The best order of 7 unequal ions in a linear harmonic trap

7 classical particles move on the x axis: 4 of kind A (charge q = 1, trap energy 0.5x²), 2 of kind B (charge q = 2, trap energy 0.5x²) and 1 of kind C (charge q = 9, trap energy 0.5x²). A pair at distance r adds qq′/r. Find the order in the ground state, and enclose its energy E₀.

Bounds, including the cost of other orders, are rounded outwards (lower ones down, upper ones up), and the closest rival's energy down and its slack up. Percentages come from the printed bounds.

Clusters first. Write each trap energy as kx²/2. The k total 7, so Lagrange's identity bounds the trap energy below by Σ_pairs kk′r²/14, and each pair can be minimized alone.
pair | number | energy | best r | minimum
AA | 6 | (1/14)r² + 1/r | 1.913 | 0.7841
AB | 8 | (1/14)r² + 2/r | 2.41 | 1.2447
AC | 4 | (1/14)r² + 9/r | 3.979 | 3.3928
BB | 1 | (1/14)r² + 4/r | 3.037 | 1.9759
BC | 2 | (1/14)r² + 18/r | 5.013 | 5.3857
So E₀ ≥ 40.98. The sum of a triple's three such pair energies has the minimum (certified as below) AAA 2.625 (×4), AAB 3.548 (×12), AAC 7.848 (×6), BAB 4.705 (×4), BAC 10.165 (×8), BBC 13.445 (×1). Each pair lies in 5 triples, and dividing the total by 5 gives E₀ ≥ 42.74. The 35 clusters of 4, divided by 10, give 44.20. The 21 clusters of 5, divided by 10, give 45.50.

In a fixed order each pair energy is convex in x′ − x, so it lies above its tangent at trial positions, a constant force qq′/r². The particles then decouple. With G the net force on one from the others, minimizing kx²/2 − Gx gives E ≥ E_trial − Σ (kx − G)²/(2k) for that whole order. Take BBAAAAC at −3.2, −1.8, −0.8, −0.1, 0.6, 1.4, 4. For each later particle, a row gives the distance, the pair energy and the force on that particle.
B₁ | 1.4, 2.857, 2.0408 | 2.4, 0.833, 0.3472 | 3.1, 0.645, 0.2081 | 3.8, 0.526, 0.1385 | 4.6, 0.435, 0.0945 | 7.2, 2.5, 0.3472
B₂ | 1, 2, 2 | 1.7, 1.176, 0.692 | 2.4, 0.833, 0.3472 | 3.2, 0.625, 0.1953 | 5.8, 3.103, 0.5351
A₃ | 0.7, 1.429, 2.0408 | 1.4, 0.714, 0.5102 | 2.2, 0.455, 0.2066 | 4.8, 1.875, 0.3906
A₄ | 0.7, 1.429, 2.0408 | 1.5, 0.667, 0.4444 | 4.1, 2.195, 0.5354
A₅ | 0.8, 1.25, 1.5625 | 3.4, 2.647, 0.7785
A₆ | 2.6, 3.462, 1.3314
particle | G | kx | slack
B₁ | −3.1763 | −3.2 | 0.00028
B₂ | −1.7288 | −1.8 | 0.0025
A₃ | −0.801 | −0.8 | 5.0×10⁻⁷
A₄ | −0.0797 | −0.1 | 0.00021
A₅ | 0.6957 | 0.6 | 0.0046
A₆ | 1.1719 | 1.4 | 0.026
C₇ | 3.9182 | 4 | 0.0033
The rows' pair energies sum to 7.796 + 7.737 + 4.473 + 4.291 + 3.897 + 3.462, and the trap adds 16.225. The minimum for BBAAAAC is therefore in [47.844, 47.882].

trial for BBAAAAC | lower | upper | gap/E₀
equal spacing 1.2 from −3.6, matched to the equilibrium | −2 | 54 | 117%
equilibrium rounded to 0.1 | 47.844 | 47.882 | 0.079%
equilibrium rounded to 0.01 | 47.8681 | 47.8752 | 0.015%
equilibrium rounded to 0.001 | 47.874711 | 47.874735 | 5.0×10⁻⁵%
Measured from the final upper bound, the cluster bounds leave 14%, 11%, 7.7% and 5.0%.

The closest rival, BAAAABC, taken at −2.9, −1.7, −1, −0.3, 0.4, 1.4, 4.2, has the unbalanced forces −0.096, −0.156, 0.364, −0.03, −0.062, −0.232, 0.112, so it can't go below its energy less its slack, 48.533 − 0.119 = 48.414. Certifying all 54 orders (up to reflection) at their equilibria, in interval arithmetic, took 0.09 s. The table has the lowest 14 and the highest two.
rank | order | spacings | E, at least
1 | BBAAAAC | 1.40, 0.99, 0.70, 0.69, 0.77, 2.60 | 47.874731
2 | BAAAABC | 1.21, 0.73, 0.68, 0.69, 0.98, 2.85 | 48.522
3 | BABAAAC | 1.21, 0.91, 0.90, 0.70, 0.77, 2.61 | 48.589
4 | BAAABAC | 1.21, 0.73, 0.68, 0.88, 0.96, 2.62 | 48.90
5 | BAABAAC | 1.21, 0.73, 0.86, 0.89, 0.77, 2.61 | 48.91
6 | ABAAABC | 0.97, 0.97, 0.69, 0.69, 0.98, 2.85 | 49.97
7 | ABBAAAC | 0.95, 1.17, 0.90, 0.70, 0.76, 2.61 | 50.14
8 | ABAABAC | 0.97, 0.97, 0.69, 0.89, 0.96, 2.63 | 50.37
9 | ABABAAC | 0.96, 0.97, 0.87, 0.89, 0.77, 2.61 | 50.41
10 | AABAABC | 0.80, 0.87, 0.89, 0.69, 0.98, 2.85 | 50.79
11 | AAABABC | 0.81, 0.70, 0.84, 0.89, 0.99, 2.85 | 51.23
12 | AABABAC | 0.80, 0.86, 0.90, 0.89, 0.96, 2.63 | 51.23
13 | AABBAAC | 0.79, 0.86, 1.10, 0.89, 0.77, 2.62 | 51.32
14 | AAAABBC | 0.81, 0.70, 0.66, 0.86, 1.21, 2.85 | 51.34
53 | AABCABA | 0.76, 0.82, 1.87, 1.57, 1.00, 0.91 | 65.85
54 | AABCBAA | 0.76, 0.82, 1.86, 1.86, 0.82, 0.76 | 67.19
The first equilibrium's energy is at most 47.874732. So 47.874731 ≤ E₀ ≤ 47.874732, and the ground state is BBAAAAC. Any inequivalent order costs at least 0.64 more, about 1.3% of E₀.